Casimir inequalities for a spin-1 Heisenberg strip with three sites and three squares per cell

Each cell n ∈ ℤ has spins aₙ, bₙ and cₙ of length 1 (ħ = 1), and

H = Σₙ [aₙ·bₙ + aₙ·aₙ₊₁ + bₙ·bₙ₊₁ + bₙ·cₙ + cₙ·aₙ₊₁].

Bound the ground-state energy per cell, e, in exact rationals by adding angular momenta.

Bounds and percentage ranges are rounded outwards (lower ends down, upper ends up). The gap and percentages come from the printed bounds.

Averaged over n, let x = ⟨aₙ·bₙ⟩, y = ⟨aₙ·aₙ₊₁ + bₙ·bₙ₊₁⟩/2 and z = ⟨bₙ·cₙ + cₙ·aₙ₊₁⟩/2, so that e = x + 2y + 2z. A block here is two groups of spins, with one coupling inside each and one between them. The pairs in a group of total length A add up to [A(A + 1) − Σs(s + 1)]/2, and groups of lengths A ≥ B have a scalar product in [−B(A + 1), AB]. A block's lowest level, averaged over its images under the lattice's symmetries, is a linear inequality on the means, and a linear program combines these.

Single bonds give x ≥ −2, y ≥ −2 and z ≥ −2, so e ≥ −2 − 4 − 4 = −10.

Blocks of three spins:
- a₁·(b₁ + a₂) ≥ −1×(2 + 1), so x + y ≥ −3 (the last optimum had −4).
- a₂·(a₁ + a₃) ≥ −1×(2 + 1), so y ≥ −3/2 (was −2).
- c₁·(b₁ + a₂) ≥ −1×(2 + 1), so z ≥ −3/2 (was −2).
Then e = (x + y) + y + 2z ≥ −3 − 3/2 − 3 = −15/2 = −7.5. An optimal point is x = −3/2, y = −3/2, z = −3/2.

Blocks of four spins:
- b₁·(a₁ + c₁ + b₂) ≥ −1×(3 + 1), so x + y + z ≥ −4 (was −9/2).
- a₂·(a₁ + c₁ + a₃) ≥ −1×(3 + 1), so 2y + z ≥ −4 (was −9/2).
Then e = (x + y + z) + (1/2)(2y + z) + (1/2)z ≥ −4 − 2 − 3/4 = −27/4 = −6.75. An optimal point is x = −5/4, y = −5/4, z = −3/2.

Blocks of five spins:
- a₂·(a₁ + c₁ + b₂ + a₃) ≥ −1×(4 + 1), so x + 2y + z ≥ −5 (was −21/4).
Then e = (x + 2y + z) + z ≥ −5 − 3/2 = −13/2 = −6.5. An optimal point is x = −3/2, y = −1, z = −3/2. Such blocks of six gain nothing in x, y and z alone.

All two-group blocks of up to six among seven consecutive spins (ordered a₁, b₁, c₁, a₂, …), with 12 unknowns, stay at −13/2.

From above, take products of blocks in which two groups at full length are coupled to their least total spin. The projection theorem gives the moments, and a bond between blocks has their product. Periods of 1, 2 and 3 cells were searched.
- Single spins, repeated every two cells: point a₁, c₁, b₂ up and b₁, a₂, c₂ down. Then x = −1, y = −1 and z = −1, so e ≤ −5.
- Pairs: nothing lower was found.
- Up to five spins: nothing lower was found.

Numerically, locally translation-invariant density matrices on 7 spins certify e ≥ −6.414 (0.6 s for the best cluster tried), and a matrix-product state of bond dimension 32 certifies e ≤ −6.032 (2 s). The gap between the rational bounds −13/2 and −5 is 1.50, about 25% of |e| ≈ 6.032. By the numerical bounds, the rational lower bound's own error is 5 to 32% of that gap.

The matrix-product state has x = −1.169, y = −1.101 and z = −1.331 (uncertified). Its excess over −13/2, which includes its own error, is the sum of each inequality's slack times its multiplier:

inequality | slack | multiplier | product
x + 2y + z ≥ −5 | 0.298 | 1 | 0.298
z ≥ −3/2 | 0.169 | 1 | 0.169

These products, from the rounded means, add up to 0.467.

With coupling J on the z bonds, e = x + 2y + 2Jz. Other blocks then matter too:
- a₂·(a₁ + b₂ + a₃) ≥ −1×(3 + 1), so x + 2y ≥ −4.

J | optimal x, y, z | e ≥
0 to 1/2 | −2, −1, −1 | −4 − 2J
1/2 to 4 | −3/2, −1, −3/2 | −7/2 − 3J